A one-dimensional cluster A₂BC with contact forces

The real line holds two bosons A of mass 2, one particle B of mass 2 and one particle C of mass 3. H = Σpᵢ²/2mᵢ + Σgᵢⱼδ(xᵢ − xⱼ) over six pairs (ħ = 1), where g(AA) = 2, g(AB) = 0, g(AC) = −4 and g(BC) = −1. Is A₂BC stable, and where is the bottom E of its spectrum?

Decimal bounds are rounded outwards (lower ones down, upper ones up). Percentages come from the printed bounds.

A pair of reduced mass μ has the cusp exp(−κ|x|), with κ = −μg: κ(AA) = −2 × 1 = −2, κ(AB) = 0 × 1 = 0, κ(AC) = 4 × 6/5 = 24/5 and κ(BC) = 1 × 6/5 = 6/5. So AC is bound at −½ × 24/5 × 4 = −48/5 and BC is bound at −½ × 6/5 × 1 = −3/5.

Hall–Post: the internal kinetic energy is the sum of the pairs' relative ones with weights (mᵢ + mⱼ)/9, and each weight divides that pair's energy. Dropping the AA repulsion leaves E ≥ −2 × (48/5)/(5/9) − (3/5)/(5/9) = −891/25 = −35.6400.

Barta: E is at least the least Hψ/ψ of any positive ψ. The product ψ of the six cusps cancels every δ, and decays in each gap at the rate a = Σκ of the pairs spanning it. With vᵢ = −∂ᵢ ln ψ/mᵢ, the six orderings up to reflection have
ordering | a | v | Hψ/ψ = −Σ½mv² | probability
AABC | 14/5, 48/5, 54/5 | −7/5, −17/5, −3/5, 18/5 | −49/25 − 289/25 − 9/25 − 486/25 = −833/25 | 7/342
AACB | 14/5, 48/5, 6/5 | −7/5, −17/5, 14/5, 3/5 | −49/25 − 289/25 − 294/25 − 9/25 = −641/25 | 7/38
ABAC | 14/5, 4, 54/5 | −7/5, −3/5, −17/5, 18/5 | −49/25 − 9/25 − 289/25 − 486/25 = −833/25 | 14/285
ABCA | 14/5, 4, 14/5 | −7/5, −3/5, 2/5, 7/5 | −49/25 − 9/25 − 6/25 − 49/25 = −113/25 | 18/95
ACAB | 14/5, 4, 6/5 | −7/5, −2/5, 7/5, 3/5 | −49/25 − 6/25 − 49/25 − 9/25 = −113/25 | 42/95
BAAC | 6/5, 4, 54/5 | −3/5, −7/5, −17/5, 18/5 | −9/25 − 49/25 − 289/25 − 486/25 = −833/25 | 98/855
The least value, in AABC, ABAC and BAAC, proves E ≥ −833/25 = −33.3200. The probabilities go as 1/Πa, and averaging gives E ≤ −1303/95 ≤ −13.7157.

The v need not be a gradient. Squaring ∂ᵢ + mᵢvᵢ proves E ≥ −max Σ½mv² whenever the separation speeds of two neighbours, before and after their exchange, add up to at least −2g: −4 for AA, 0 for AB, 8 for AC and 2 for BC. The optimum rounds to this, with v reversed and negated in mirror images.
ordering | v | Σ½mv²
AABC | −0.5, −2.5, −0.86, 2.58 | 17.2242
AACB | −0.97, −2.97, 2.16, 0.72 | 17.2786
ABAC | −1, −0.67, −2.31, 2.64 | 17.2394
ABCA | −2.52, −0.87, 0.13, 3.18 | 17.24505
ACAB | −3.09, −0.28, 2.59, 0.94 | 17.2574
BAAC | −0.36, −0.69, −2.69, 2.5 | 17.2168
In ACAB, for instance, AC has 2.81 + 5.19 = 8 with CAAB, CA has 2.87 + 5.13 = 8 with AACB and AB has −1.65 + 1.65 = 0 with ACBA. Hence E ≥ −17.2786.

For an upper bound, let the rate in a gap depend freely on the two groups that it separates: a = 4.3 for A–ABC, 1.5 for B–A₂C, 9.4 for C–A₂B, 9.2 for A₂–BC and 5.2 for AB–AC.
ordering | probability | v | Σ½mv² | contacts Σga
AABC | 0.0344 | −2.15, −2.45, −0.1, 47/15 | 25.36 | 8.6 − 9.4 = −0.8
AACB | 0.2156 | −2.15, −2.45, 77/30, 0.75 | 21.07 | 8.6 − 36.8 − 1.5 = −29.7
ABAC | 0.0609 | −2.15, −0.45, −2.1, 47/15 | 23.96 | −37.6
ABCA | 0.1331 | −2.15, −0.45, 0.3, 2.15 | 9.583 | −5.2 − 17.2 = −22.4
ACAB | 0.3815 | −2.15, −0.3, 1.85, 0.75 | 8.743 | −17.2 − 20.8 = −38
BAAC | 0.1745 | −0.75, −1.85, −2.1, 47/15 | 23.12 | 10.4 − 37.6 = −27.2
The unrounded entries give E ≤ −15.4252, and sums of 3, 8 and 24 such functions, with identical particles told apart and then symmetrized, give −15.8177, −15.9360 and −15.9752 (1.1 s).

Against E ≤ −15.9752, relative gaps are 123% for Hall–Post, 109% for Barta and 8.0% for the unrounded v, whose bound is −17.2489 (10 ms). Dropping the AA repulsion lowers that to −20.795.

The same bound on the fragments gives thresholds of at least −16.5645 for B + A₂C, at least −10.3053 for A + ABC, −48/5 for AB + AC, −3/5 for A₂ + BC and 0 for C + A₂B. The upper bound is not below the value for B + A₂C, so stability is left open.